The order of the low levels of H₆⁴⁺ (centred trigonal bipyramid, R = 1.25 bohr)

Two electrons move in the continuum around fixed nuclei: H(2) and H(3) are the poles of a trigonal bipyramid and H(4), H(5) and H(6) its equator, all at a distance R from H(1) at its centre, where R = 1.25. In atomic units Ĥ = h₁ + h₂ + 1/r₁₂, with h = −∇²/2 − 1/r_H(1) − 1/r_H(2) − 1/r_H(3) − 1/r_H(4) − 1/r_H(5) − 1/r_H(6). Energies omit the nuclear repulsion, 5·1/1.25 + 6·1/1.7678 + 3·1/2.1651 + 1/2.5 ≈ 9.180. The point group is D3h, with H(1) at (0, 0, 0), H(2) at (0, 0, 1.25) and H(4) at (1.25, 0, 0) and the others placed by symmetry. Levels are numbered 1¹A₁′, 2¹A₁′, … in each sector. How much of their order can be proved?

Bounds are rounded outwards (lower ones down, upper ones up). Gaps come from the printed numbers.

The states of h below −0.85 are counted by the eigenvalues above 1 of its Birman–Schwinger kernel. Expanding that in 1710 Sturmians, with a bound on the rest, shows that eigenvalue number 30 is at most 0.966, so there are only 29: 6×a₁′ + 4×a₂″ + 6×e′ + 3×e″ + a₂′. Gaussian orbitals |i⟩ approximate those, and 2×a₁′ + e′ + e″ more allow for correlation. Bounds on their residuals prove h ≥ Σ eᵢ|i⟩⟨i| − 0.85(1 − P), where P projects on all 35. These are the main ones used below, with their radius about the centre of charge, their mean inverse distance from each kind of centre (which shows where they sit) and their e:

orbital | √⟨r²⟩ | ⟨1/r_H(1)⟩ | ⟨1/r_H(2)⟩ | ⟨1/r_H(4)⟩ | e
1a₁′ | 1.05 | 1.42 | 0.79 | 0.78 | −4.228
1a₂″ | 1.52 | 0.80 | 0.96 | 0.58 | −2.994
1e′ | 1.54 | 0.79 | 0.58 | 0.80 | −2.891
2a₁′ | 2.04 | 0.84 | 0.69 | 0.51 | −2.171
3a₁′ | 2.0 | 0.67 | 0.66 | 0.63 | −2.109
2e′ | 2.2 | 0.55 | 0.46 | 0.57 | −1.802
1e″ | 2.3 | 0.53 | 0.52 | 0.48 | −1.749
2a₂″ | 3.1 | 0.44 | 0.46 | 0.37 | −1.490
3e′ | 3.1 | 0.44 | 0.37 | 0.41 | −1.454

Without repulsion a configuration has its bare energy, the sum of its e. A state with an electron outside P is only known to lie above −4.228 − 0.85 = −5.078, a ceiling on every bound from these orbitals. Bazley's projection restores part of the repulsion: by Cauchy–Schwarz, 1/r₁₂ is at least the operator that is (Q r₁₂ Q)⁻¹ on a set Q of configurations and 0 elsewhere, so that replacement lowers every level. Here Q holds all 1225 products, and the true Ĥ in the same space gives upper bounds (19 s). Each gap is relative to the level's distance below the one-electron ion at −4.227.

level | leading configuration (uncertified) | its bare energy | lower | upper | gap
1¹A₁′ | (1a₁′)² 97% | −4.228 − 4.228 = −8.456 | −7.629 | −7.577 | 1.6%
1³A₂″ | 1a₁′ 1a₂″ 99% | −4.228 − 2.994 = −7.222 | −6.668 | −6.648 | 0.83%
1³E′ | 1a₁′ 1e′ 99% | −4.228 − 2.891 = −7.119 | −6.563 | −6.543 | 0.86%
1¹A₂″ | 1a₁′ 1a₂″ 96% | −4.228 − 2.994 = −7.222 | −6.485 | −6.419 | 3.0%
1¹E′ | 1a₁′ 1e′ 96% | −4.228 − 2.891 = −7.119 | −6.406 | −6.345 | 2.9%
1³A₁′ | 1a₁′ 2a₁′ 91% | −4.228 − 2.171 = −6.399 | −5.909 | −5.890 | 1.1%
2¹A₁′ | 1a₁′ 3a₁′ 47% | −4.228 − 2.109 = −6.337 | −5.839 | −5.810 | 1.8%
2³A₁′ | 1a₁′ 3a₁′ 91% | −4.228 − 2.109 = −6.337 | −5.825 | −5.800 | 1.6%
3¹A₁′ | 1a₁′ 2a₁′ 48% | −4.228 − 2.171 = −6.399 | −5.793 | −5.739 | 3.6%
2¹E′ | 1a₁′ 2e′ 88% | −4.228 − 1.802 = −6.030 | −5.565 | −5.546 | 1.4%
2³E′ | 1a₁′ 2e′ 96% | −4.228 − 1.802 = −6.030 | −5.563 | −5.543 | 1.5%
1¹E″ | 1a₁′ 1e″ 80% | −4.228 − 1.749 = −5.977 | −5.541 | −5.528 | 1.0%
1³E″ | 1a₁′ 1e″ 96% | −4.228 − 1.749 = −5.977 | −5.523 | −5.506 | 1.3%
2³A₂″ | 1a₁′ 2a₂″ 95% | −4.228 − 1.490 = −5.718 | −5.365 | −5.343 | 2.0%
2³E″ | 1a₂″ 1e′ 98% | −2.994 − 2.891 = −5.885 | −5.363 | −5.344 | 1.7%
2¹A₂″ | 1a₁′ 2a₂″ 90% | −4.228 − 1.490 = −5.718 | −5.347 | −5.305 | 3.9%
4¹A₁′ | (1a₂″)² 80% | −2.994 − 2.994 = −5.988 | −5.344 | −5.289 | 5.2%
3³E′ | 1a₁′ 3e′ 95% | −4.228 − 1.454 = −5.682 | −5.332 | −5.310 | 2.0%
3¹E′ | 1a₁′ 3e′ 87% | −4.228 − 1.454 = −5.682 | −5.313 | −5.273 | 3.8%
2¹E″ | 1a₂″ 1e′ 77% | −2.994 − 2.891 = −5.885 | −5.306 | −5.268 | 3.7%
1³A₂′ | (1e′)² 98% | −2.891 − 2.891 = −5.782 | −5.283 | −5.265 | 1.7%

The same calculation puts every other level at −5.200 or above, so exactly 6·1 + 5·2 + 5·3 + 5·6 = 61 states lie lower, counting each level's spin and spatial degeneracy. The proved order is 1¹A₁′ < 1³A₂″ < 1³E′ < 1¹A₂″ < 1¹E′ < 1³A₁′ < {2¹A₁′, 2³A₁′} < 3¹A₁′ < {2¹E′, 2³E′} < 1¹E″ < 1³E″ < {2³A₂″, 2³E″, 2¹A₂″, 4¹A₁′, 3³E′, 3¹E′, 2¹E″, 1³A₂′}, with chains of overlapping enclosures in braces. Within braces, 2³A₂″ and 2³E″ lie below 3³E′ and 3¹E′; 2¹A₂″ and 4¹A₁′ lie below 1³A₂′; 3³E′ lies below 2¹E″ and 1³A₂′. Repulsion puts 3³E′ below 2¹E″, although 1a₁′ 3e′ starts 0.203 above 1a₂″ 1e′.

Separate Temple–Lehmann bounds with correlated Gaussians narrow 1¹A₁′ to [−7.5846567, −7.5846278], 1³A₂″ to [−6.6509475, −6.6509068], 1³E′ to [−6.545709, −6.545570], 2¹A₁′ to [−5.827, −5.815] and 3¹A₁′ to [−5.7607, −5.7507].

Where one configuration makes up at least half of both a triplet and a singlet of the same symmetry, the best of these enclosures test Hund's rule. The means are those of the pure configuration in each spin:

configuration | levels | ⟨r₁₂⟩ | ⟨1/r₁₂⟩ | singlet − triplet | lower level
1a₁′ 1a₂″ | 1³A₂″, 1¹A₂″ | 1.94, 1.49 | 0.590, 0.867 | [0.1659068, 0.2319475] | triplet
1a₁′ 1e′ | 1³E′, 1¹E′ | 1.93, 1.53 | 0.592, 0.840 | [0.139570, 0.200709] | triplet
1a₁′ 2e′ | 2³E′, 2¹E′ | 2.27, 2.24 | 0.510, 0.557 | [−0.022, 0.017] | undecided
1a₁′ 1e″ | 1³E″, 1¹E″ | 2.34, 2.32 | 0.495, 0.536 | [−0.035, −0.005] | singlet
1a₁′ 2a₂″ | 2³A₂″, 2¹A₂″ | 3.06, 3.03 | 0.390, 0.438 | [−0.004, 0.060] | undecided
1a₂″ 1e′ | 2³E″, 2¹E″ | 2.05, 2.02 | 0.556, 0.612 | [0.038, 0.095] | triplet
1a₁′ 3e′ | 3³E′, 3¹E′ | 3.10, 3.07 | 0.387, 0.434 | [−0.003, 0.059] | undecided